Ground-state conditions that use the Hamiltonian: the π electrons of maleimide with its C5–O6 bond stretched to 1.35 Å

Maleimide (C₄H₃NO₂, SMILES O=C1C=CC(=O)N1, with its heavy atoms numbered from the left), with its C5–O6 bond stretched from 1.20 to 1.35 Å. Bond lengths in Å: O1–C2 1.20; C3–C4 1.33. We keep 8 electrons in 7 localized RHF/6-31G orbitals, and freeze the other 42. Filled in the mean field: 1 = π(O1–C2), 2 = π(C5–O6), 3 = p(N), 4 = π(C3–C4). Empty: 5 = π*(C3–C4), 6 = π*(O1–C2), 7 = π*(C5–O6).

H = Σ h_pq E_pq + ½ Σ (pq|rs)(E_pq E_rs − δ_qr E_ps), where E_pq = a_p†a_q + b_p†b_q, and a and b annihilate up and down electrons. Our bounds are for this finite model, defined by these rounded integrals, with h_pq = h_qp, (pq|rs) = (qp|rs) = (rs|pq) and all others zero. Repulsion integrals under 15 were replaced by their mean field. All energies are in millihartree.
h11 = −2331, h22 = −2217, h33 = −2579, h44 = −2184, h55 = −1848, h66 = −2077, h77 = −2069, h12 = 19, h13 = −64, h14 = −47, h15 = 11, h16 = 119, h17 = 17, h23 = −59, h24 = −41, h25 = −12, h26 = −25, h27 = −118, h34 = −64, h36 = −47, h37 = 62, h45 = −5, h46 = 77, h47 = −78, h56 = 85, h57 = 70, h67 = −23
(11|11) = 582, (11|22) = 137, (11|33) = 253, (11|44) = 206, (11|55) = 208, (11|66) = 504, (11|77) = 171, (22|22) = 578, (22|33) = 243, (22|44) = 197, (22|55) = 198, (22|66) = 161, (22|77) = 459, (33|33) = 585, (33|44) = 229, (33|55) = 222, (33|66) = 329, (33|77) = 342, (44|44) = 436, (44|55) = 455, (44|66) = 247, (44|77) = 252, (55|55) = 500, (55|66) = 247, (55|77) = 249, (66|66) = 537, (66|77) = 209, (77|77) = 516
(16|16) = 148, (27|27) = 133, (36|36) = 40, (37|37) = 50, (45|45) = 134, (47|47) = 16
(11|15) = −39, (11|16) = 100, (11|17) = 31, (11|26) = 28, (11|27) = 23, (11|36) = −53, (11|37) = −27, (11|45) = 31, (11|46) = −36, (11|67) = 16, (22|16) = −20, (22|17) = −24, (22|25) = 41, (22|26) = −30, (22|27) = −114, (22|36) = 23, (22|37) = 53, (22|45) = −28, (22|47) = 34, (33|16) = −51, (33|27) = 54, (33|36) = 81, (33|37) = −88, (33|46) = −17, (33|47) = 20, (33|67) = −33, (44|15) = 21, (44|16) = −39, (44|25) = −22, (44|27) = 40, (44|46) = 29, (44|47) = −31, (55|15) = 24, (55|16) = −36, (55|25) = −25, (55|27) = 36, (55|34) = −16, (55|46) = 34, (55|47) = −37, (55|57) = 16, (66|13) = 15, (66|14) = 23, (66|15) = −27, (66|17) = 19, (66|26) = 27, (66|27) = 29, (66|36) = −46, (66|37) = −39, (66|45) = 38, (66|46) = −42, (77|16) = −29, (77|17) = −26, (77|23) = 18, (77|24) = 26, (77|25) = 23, (77|26) = −15, (77|27) = 28, (77|36) = 36, (77|37) = 47, (77|45) = −38, (77|47) = 46
(13|16) = −27, (14|45) = 15, (16|17) = 16, (16|56) = −15, (23|27) = 26, (24|45) = −15, (25|27) = −17, (36|37) = −20, (45|56) = 23, (45|57) = −25

We want to raise a lower bound on the energy E of the lowest singlet by using that it is an eigenstate, and not just any state. The variational 2-RDM (two-electron reduced density matrix) lower bound, or bootstrap, is a semidefinite program. Its unknowns are the one- and two-body moments (expectation values), and it minimizes ⟨H⟩ under conditions that the true state meets. The moments that it finds, the minimizer, need not be those of any state. They can be taken real, and averaged over spin rotations. They obey the sum rules ⟨N⟩ = 8, ⟨E_pq N⟩ = 8⟨E_pq⟩ and ⟨S²⟩ = 0, with ⟨b_p†a_q S₊⟩ = 0 since S₊ = Σ a_p†b_p annihilates a singlet. The usual conditions are ⟨O†O⟩ ≥ 0 for every O that removes two electrons (the P condition), adds two (Q) or moves one (G), and each splits into a singlet and a triplet block by the spin of O. We first tried the removal, attachment and spin-flip conditions below on top of P, Q and G, with thresholds just under the exact ones, but together they closed under 1% of the gap. So, to give them more to do, we start with P and G alone. At each step we try further conditions, going on to larger ones, up to a limit, if none gains much. We shortlist them by their results, and from that list keep the cheapest that gains at least two thirds as much as the best.

For orbital 1, say, α1 = a1†a1, β1 = b1†b1, α1′ = 1 − α1, n1 = E11, m1 = 2 − n1, S1 is its spin, and z1 and d1 project on zero and double occupation. A configuration lists the number of electrons in each orbital. The upper bound comes from a trial state, here the lowest singlet eigenvector, at −11461.619. Its main configurations, with their weights rounded down, are 2222000 88.9%, 2220200 3.6%, 2022002 2.7%, 0222020 2.4%, 2122001 0.44%, 2022101 0.20%. Numbers are computed in floating point unless they are called proved. Proved bounds are rounded outwards. Unproved energies and gains can be off by 1 in their last digit, as we round them so that they add up. Working uses the printed numbers, an expectation value given without working uses the unrounded moments, and a 0 may be a small number rounded.

Erdahl's T1 condition is ⟨O†O + OO†⟩ ≥ 0 for any sum O of products of three annihilators. The three-body terms cancel.
If O takes the state into sectors whose energies are all at least E + Δ, then ⟨O†[H, O]⟩ ≥ Δ⟨O†O⟩. With O a combination of single annihilators (removal) or creators (attachment), this is a matrix condition on the two-body moments, as in the extended Koopmans theorem. For spin flips, O is a combination of the a_p†b_q, and we add the same inequality for O†, which cancels the three-body terms.

We need proved thresholds Δ. The trial state proves E ≤ −11461.618, and P, Q, G and all of T1 prove these bounds on the neighbouring sectors, all rounded outwards.
Removing an electron gives a doublet, at least −11106.305. So removal energies are at least −11106.305 − (−11461.618) ≥ 355.
Adding an electron gives a doublet, at least −11409.079. So attachment energies are at least −11409.079 − (−11461.618) ≥ 52.
Flipping a spin gives a triplet, at least −11349.135. So spin-flip energies are at least −11349.135 − (−11461.618) ≥ 112.

Step 1. P and G give −11488.887, which leaves a gap of 27.268. We show a few of the moments, rounded, in units of 10⁻³. We mostly pick ones that differ a lot from the trial state's, or that a test below depends on.
moment | meaning | trial state | minimizer
m2 | holes in π(C5–O6) | 69 | 162
m3 | holes in p(N) | 9 | 88
n7 | electrons in π*(C5–O6) | 74 | 191
z2 | π(C5–O6) empty | 31 | 19
S1·S2 | spin correlation of π(O1–C2) and π(C5–O6) | 0 | −26
E73 | an electron from p(N) to π*(C5–O6) | 10 | 54
E72m2 | an electron from π(C5–O6) to π*(C5–O6), times holes in π(C5–O6) | −18 | −56
Against the trial state, the minimizer changes the terms of H that move no electrons by +98.26. Among the others, it saves most on moving an electron from p(N) to π*(C5–O6) (−11.87), then an electron from π(C5–O6) to π*(C5–O6) (−11.56), then an electron from p(N) to π*(O1–C2) (−8.75).
With K = n5 + n6 + n7 electrons excited, ⟨K(K − 1)⟩/⟨K⟩ would be 1 for double excitations alone. It is 1.09 in the trial state and 1.84 in the minimizer, whose excitations come in larger bunches.

The largest Δ at which each condition holds in the trial state is 422 for removal, 85 for attachment and 152 for spin flips, and in the minimizer 444, 108 and 75. That leaves out the eigenvectors of the right-hand side's matrix with eigenvalues under 0.0001.

At each step we search separately for broken removal, attachment and spin-flip inequalities, and reserve up to two numbered tests for them in this step, and up to one in each later step, even if other kinds of test promise more. To find the other numbered tests, we scan thousands of simple inequalities at the minimizer, and pick a few that it breaks, favouring short ones with a large estimated gain.

(1) This tests the energy of flipping a spin in π(O1–C2), π(C5–O6) and π*(C5–O6), with O = −2 a1†b1 + 4 a2†b2 + a7†b7. We write out the commutator's largest terms, with the moments as plain numbers, and add the others last.
⟨[O†, [H, O]]⟩ = ⟨−1026 E72m2 + 944 E32 + 3192 S2·S7 + 561 E72E25 + 656 E52m2 − 480 E62m2 − 684 E21 + …⟩ = −1026(−0.0556) + 944(0.0414) + 3192(−0.0081) + 561(−0.0425) + 656(0.0317) − 480(−0.0429) − 684(−0.0289) + 157.75 ≈ 265.33
⟨O†O + OO†⟩ = ⟨4 m1 + 16 m2 + n7 − 8 z1 − 32 z2 − 2 d7 − (64/3) S1·S2 − (16/3) S1·S7 + (32/3) S2·S7⟩ = 2.7803
With Δ = 112, ⟨[O†, [H, O]]⟩ − Δ⟨O†O + OO†⟩ = 265.33 − 112(2.7803) ≈ −46.06, which is impossible. The trial state gives 18.22. Mixing in 46.06/64.28 ≈ 72% of the trial state would repair it, so alone it can close at most that much of the gap.

(2) This tests the amplitude for moving a pair from π(C5–O6) to π*(C5–O6) with the Q operators u = a2†b2†, v = a2†b7† and w = a7†b7†.
⟨u†u⟩ = ⟨α2′β2′⟩ = ⟨z2⟩ = 19
⟨v†v⟩ = ⟨α2′β7′⟩ = ⟨½ m2 − ¼ m2n7 − ⅓ S2·S7⟩ = ½(162) − ¼(214) − ⅓(−8) ≈ 30
⟨w†w⟩ = ⟨α7′β7′⟩ = ⟨1 − n7 + d7⟩ = 1000 − 191 + 65 = 874
⟨u†v⟩ = ⟨−b7†b2α2′⟩ = ⟨−½ E72m2⟩ = −½(−56) = 28
⟨u†w⟩ = ⟨a7†b7†b2a2⟩ = ⟨½ E72²⟩ = ½(−365) = −182.5
⟨v†w⟩ = ⟨−a7†a2 + a7†a2β7⟩ = ⟨−½ E72 + ½ E72n7⟩ = −½(47) + ½(−36) = −41.5
For O = 5u − 2v + w, ⟨O†O⟩ = 25(19) + 4(30) + 874 − 20(28) + 10(−182.5) − 4(−41.5) = −750, which is impossible. The trial state gives 108.

T2 is like T1, but for products of a creator followed by two annihilators. Braces limit O to some orbitals. Three sets in braces give the orbitals for each of O's three factors. Doublet or quartet limits O to that spin. We can ask that a few orbitals have a positive reduced density matrix, with only the electron numbers and spins that the other orbitals can complete. Its higher moments are new unknowns, shared with any other condition on those orbitals.
A condition's cost is its number of Lagrange multipliers: one for an equation or inequality, and r(r + 1)/2 for each spin block with r rows, which makes 3724 for P, Q and G. Its least eigenvalue is that of its matrix at the current minimizer, in the moments' units, with a row for each distinct product of operators. Its gain is the rise in the bound when we add it and solve again. A density matrix has a row for each allowed state. Higher moments are chosen to make the least eigenvalue as large as possible, even where kept conditions share them.
To search for good orbitals for a type of condition, we estimate the gains of many choices, solve with up to three of the most promising, and list the best. Other candidates may just take the orbitals of a numbered test. In all we solve with 14 conditions, and list 10.
condition | cost | least eigenvalue | gain
(1) alone | 1 | – | 0.105
density matrix of {2,7} | 15 | −7.6 | 6.120
attachment energies ≥ 52 | 28 | – | 0.000
removal energies ≥ 355 | 28 | – | 0.000
(2) for every choice of orbitals | 42 | – | 4.084
T1 on {2,7}{2,7}{3,5,7} | 58 | −26 | 2.979
triplet Q | 231 | −13 | 3.006
quartet T2 on {2,3,4,7} | 300 | −32 | 2.886
singlet Q | 406 | −84 | 20.402
spin-flip energies ≥ 112 | 1225 | – | 1.066
We keep singlet Q, and the gap falls to 6.866.

Step 2. The unit is now 10⁻⁴.
moment | meaning | trial state | minimizer
d6 | π*(O1–C2) doubly occupied | 274 | 318
m1n5 | holes in π(O1–C2) times electrons in π*(C3–C4) | 64 | 514
n5n6 | electrons in π*(C3–C4) times electrons in π*(O1–C2) | 67 | 525
E65 | an electron from π*(C3–C4) to π*(O1–C2) | −162 | −274
E73² | a pair from p(N) to π*(C5–O6) | −790 | −1227
⟨K(K − 1)⟩/⟨K⟩ is 1.78, against 1.09 in the trial state.

(3) This tests the amplitude for moving an electron from π*(C3–C4) to π*(O1–C2) with the T2 operators u = b6†a5a6, v = b5†a5a6 and w = b6†a5a7, writing (u,v) for ⟨u†v + vu†⟩.
(u,u) = ⟨α5α6β6′ + α5′α6′β6⟩ = ⟨½ n6 − d6 + ⅔ S5·S6⟩ = ½(765) − 318 + ⅔(−31) ≈ 44
(v,v) = ⟨α5β5′α6 + α5′β5α6′⟩ = ⟨½ n5 − d5 + ⅔ S5·S6⟩ = ½(1025) − 444 + ⅔(−31) ≈ 48
(w,w) = ⟨α5β6′α7 + α5′β6α7′⟩ = ⟨½ n6 − ¼ n5n6 + ¼ n5n7 − ¼ n6n7 + ⅓ S5·S6 + ⅓ S5·S7 + ⅓ S6·S7⟩ = ½(765) − ¼(525) + ¼(406) − ¼(343) + ⅓(−31) + ⅓(−52) + ⅓(−19) = 233
(u,v) = ⟨b6†b5 − b6†b5α5 − b6†b5α6⟩ = ⟨½ E65 − ½ E65n6 − ½ n5E65⟩ = ½(−274) − ½(−34) − ½(−95) = −72.5
(u,w) = ⟨a7†a6α5 − a7†a6β6⟩ = ⟨−½ n6E76 + ⅙ E76n5 − ⅙ E56E75⟩ = −½(75) + ⅙(−93) − ⅙(131) ≈ −75
(v,w) = ⟨−a7†b5†b6a6⟩ = ⟨−½ E56E76⟩ = −½(−29) = 14.5
For O = 4u + 3v + w, (O,O) = 16(44) + 9(48) + 233 + 24(−72.5) + 8(−75) + 6(14.5) = −884, which is impossible. The trial state gives 401.

T2′ extends T2 by letting each of its two squares add its own single annihilators, on any of the same orbitals, to O. The stability condition is ⟨[O†, [H, O]]⟩ ≥ 0 for every combination O of the E_pq, which keeps N and S and so can't lower the energy.
We solve with 33 conditions, and list 12. From a long list like this one we also drop some at random, but never the best of all.
condition | cost | least eigenvalue | gain
density matrix of {2,7} | 15 | 2.1 | 0.000
attachment energies ≥ 52 | 28 | – | 0.000
removal energies ≥ 355 | 28 | – | 0.000
(3) for every choice of orbitals | 210 | – | 0.193
triplet Q | 231 | −36 | 0.536
T2′ on {5,6,7} | 606 | −50 | 0.330
T1 on {2,7}{2,3,4}{3,5,6,7} | 808 | −50 | 1.042
T1 on {2,3,4,5,7} | 875 | −53 | 1.113
spin-flip energies ≥ 112 | 1225 | – | 0.000
stability condition | 1225 | – | 0.000
quartet T2 on {1,4,5,6,7} | 1275 | −73 | 1.383
quartet T2 on {1,5,6,7}†{1,4,5,6,7}{2,4,5,6,7} | 1830 | −80 | 1.487
The last addition has cut the gain of the density matrix of {2,7} from 6.120 to 0.000. We keep T1 on {2,7}{2,3,4}{3,5,6,7}, and the gap falls to 5.824.

Step 3.
moment | meaning | trial state | minimizer
d6 | π*(O1–C2) doubly occupied | 274 | 312
m1m4 | holes in π(O1–C2) times holes in π(C3–C4) | 50 | 487
m4n6 | holes in π(C3–C4) times electrons in π*(O1–C2) | 76 | 519
E65 | an electron from π*(C3–C4) to π*(O1–C2) | −162 | −247
E73² | a pair from p(N) to π*(C5–O6) | −790 | −1115
⟨K(K − 1)⟩/⟨K⟩ is 1.80, against 1.09 in the trial state.

(4) This tests the amplitude for moving an electron from π*(C3–C4) to π*(O1–C2) with the T2 operators u = b6†a5a6, v = b5†a5a6, w = b6†a5a7 and x = b5†a6a7.
(u,u) = ⟨α5α6β6′ + α5′α6′β6⟩ = ⟨½ n6 − d6 + ⅔ S5·S6⟩ = 34
(v,v) = ⟨α5β5′α6 + α5′β5α6′⟩ = ⟨½ n5 − d5 + ⅔ S5·S6⟩ = 43
(w,w) = ⟨α5β6′α7 + α5′β6α7′⟩ = ⟨½ n6 − ¼ n5n6 + ¼ n5n7 − ¼ n6n7 + ⅓ S5·S6 + ⅓ S5·S7 + ⅓ S6·S7⟩ = 228
(x,x) = ⟨β5′α6α7 + β5α6′α7′⟩ = ⟨½ n5 − ¼ n5n6 − ¼ n5n7 + ¼ n6n7 + ⅓ S5·S6 + ⅓ S5·S7 + ⅓ S6·S7⟩ = 331
(u,v) = ⟨b6†b5 − b6†b5α5 − b6†b5α6⟩ = ⟨½ E65 − ½ E65n6 − ½ n5E65⟩ = −51
(u,w) = ⟨a7†a6α5 − a7†a6β6⟩ = ⟨−½ n6E76 + ⅙ E76n5 − ⅙ E56E75⟩ = −83
(u,x) = ⟨a7†b6†b5a5⟩ = ⟨½ E65E75⟩ = 27
(v,w) = ⟨−a7†b5†b6a6⟩ = ⟨−½ E56E76⟩ = 13
(v,x) = ⟨a7†a5β5 − a7†a5α6⟩ = ⟨½ n5E75 − ⅙ E75n6 + ⅙ E65E76⟩ = −100
(w,x) = ⟨−a6†b6†b5a5⟩ = ⟨−½ E65²⟩ = −4
For O = 7u + 6v + 2w + x, (O,O) = 49(34) + 36(43) + 4(228) + 331 + 84(−51) + 28(−83) + 14(27) + 24(13) + 12(−100) + 4(−4) = −2677, which is impossible. The trial state gives 1331.

We solve with 13 conditions, and list 9.
condition | cost | least eigenvalue | gain
removal energies ≥ 355 | 28 | – | 0.000
attachment energies ≥ 52 | 28 | – | 0.000
density matrix of {5,6,7} | 105 | −5.0 | 0.294
T2 on {5,6}†{5,6}{6,7} | 126 | −34 | 0.186
triplet Q | 231 | −24 | 0.389
spin-flip energies ≥ 112 | 1225 | – | 0.000
quartet T2 on {1,4,5,6,7} | 1275 | −65 | 1.251
T1 on {1,3,5,6}{1,3,5,6}{3,4,6,7} | 1411 | −44 | 1.454
quartet T2 on {1,5,6,7}†{1,4,5,6,7}{2,4,5,6,7} | 1830 | −68 | 1.184
We keep quartet T2 on {1,4,5,6,7}, and the gap falls to 4.573.

Step 4.
moment | meaning | trial state | minimizer
m1m4 | holes in π(O1–C2) times holes in π(C3–C4) | 50 | 330
m4n6 | holes in π(C3–C4) times electrons in π*(O1–C2) | 76 | 395
n5n6 | electrons in π*(C3–C4) times electrons in π*(O1–C2) | 67 | 375
E63 | an electron from p(N) to π*(O1–C2) | −131 | −274
E73² | a pair from p(N) to π*(C5–O6) | −790 | −1066
Against the trial state, the minimizer changes the terms of H that move no electrons by +15.43. Among the others, it saves most on moving an electron from p(N) to π*(O1–C2) (−1.52), then a pair from p(N) to π*(C5–O6) (−1.38), then a pair from p(N) to π*(O1–C2) (−1.33).
⟨K(K − 1)⟩/⟨K⟩ is 1.62, against 1.09 in the trial state.

We solve with 16 conditions, and list 10.
condition | cost | least eigenvalue | gain
attachment energies ≥ 52 | 28 | – | 0.000
removal energies ≥ 355 | 28 | – | 0.000
triplet Q | 231 | −25 | 0.404
quartet T2 on {1,3,4,6} | 300 | −20 | 0.222
T1 on {1,6}{1,3,6}{2,3,4,6,7} | 583 | −32 | 0.562
spin-flip energies ≥ 112 | 1225 | – | 0.000
T1 on {1,3,5,6}{1,3,5,6}{3,4,6,7} | 1411 | −38 | 0.707
T1 on {2,3,5,6}{2,4,5,6,7}{3,4,5,6,7} | 2556 | −27 | 0.908
T1 on {1,2,3,4,6,7} | 2695 | −48 | 1.386
T2 on {1,2,3,6,7}†{1,6}{1,2,3,4,6} | 3870 | −40 | 0.354
We keep T1 on {1,2,3,4,6,7}, and the gap falls to 3.187.

Step 5.
moment | meaning | trial state | minimizer
m1m4 | holes in π(O1–C2) times holes in π(C3–C4) | 50 | 327
m4n6 | holes in π(C3–C4) times electrons in π*(O1–C2) | 76 | 375
n5n6 | electrons in π*(C3–C4) times electrons in π*(O1–C2) | 67 | 333
E65 | an electron from π*(C3–C4) to π*(O1–C2) | −162 | −232
E75 | an electron from π*(C3–C4) to π*(C5–O6) | −264 | −330
⟨K(K − 1)⟩/⟨K⟩ is 1.52, against 1.09 in the trial state.

We solve with 13 conditions, and list 11.
condition | cost | least eigenvalue | gain
attachment energies ≥ 52 | 28 | – | 0.000
removal energies ≥ 355 | 28 | – | 0.000
triplet Q | 231 | −13 | 0.152
spin-flip energies ≥ 112 | 1225 | – | 0.000
quartet T2 on {2,3,4,5,7} | 1275 | −12 | 0.166
T1 on {2,3,5,6}{2,4,5,6,7}{3,4,5,6,7} | 2556 | −18 | 0.401
T1 on {3,4,5}{1,2,3,5,6,7}{1,2,4,5,6,7} | 4774 | −27 | 0.768
all of T1 | 6958 | −34 | 1.314
T2′ on {1,4,5,6,7} | 10455 | −61 | 0.583
quartet T2 | 10878 | −38 | 1.280
T2′ on {2,3,4,5,7}†{2,4,5}{3,4,5,6,7} | 11983 | −39 | 0.529
We keep all of T1, and the gap falls to 1.873.

How much does the threshold matter? The least spin-flip energy, from the sectors' lowest eigenvalues, is 141.5. We impose the spin-flip condition with several thresholds, valid or not.
Δ | bound at the start | with our other additions
62 | −11488.887 | −11463.492
112 | −11487.821 | −11463.492
156 | −11484.455 | −11463.255
171 | −11479.245 | −11447.104
251 | over 100 above the trial state | over 100 above the trial state
From Δ = 171 on, a result lies above the trial state's −11461.619. So a threshold that is only guessed can give a false bound.

Our five additions cost 12142. Leaving out each addition in turn would lose 6.802, 0.000, 0.016, 0.000 and 1.314. So T1 on {1,2,3,4,6,7}, for one, could now be dropped. For comparison, P, Q and G leave 6.330 alone, or 0.168 with all of T2′.

For the conditions that we kept, the Lagrange multipliers write H as a constant plus terms with nonnegative expectation values (a sum-of-squares certificate, too long to print). Rounding them and the trial state, checking in exact arithmetic and rounding the result outwards proves −11463.492 ≤ E ≤ −11461.618.
Evaluating the certificate in the trial state shows where the remaining gap is, rounded so as to add up: 0.098 in P, 0.692 in G, 0.169 in singlet Q, 0.053 in quartet T2 on {1,4,5,6,7} and 0.861 in all of T1. The other conditions have under 0.001 each.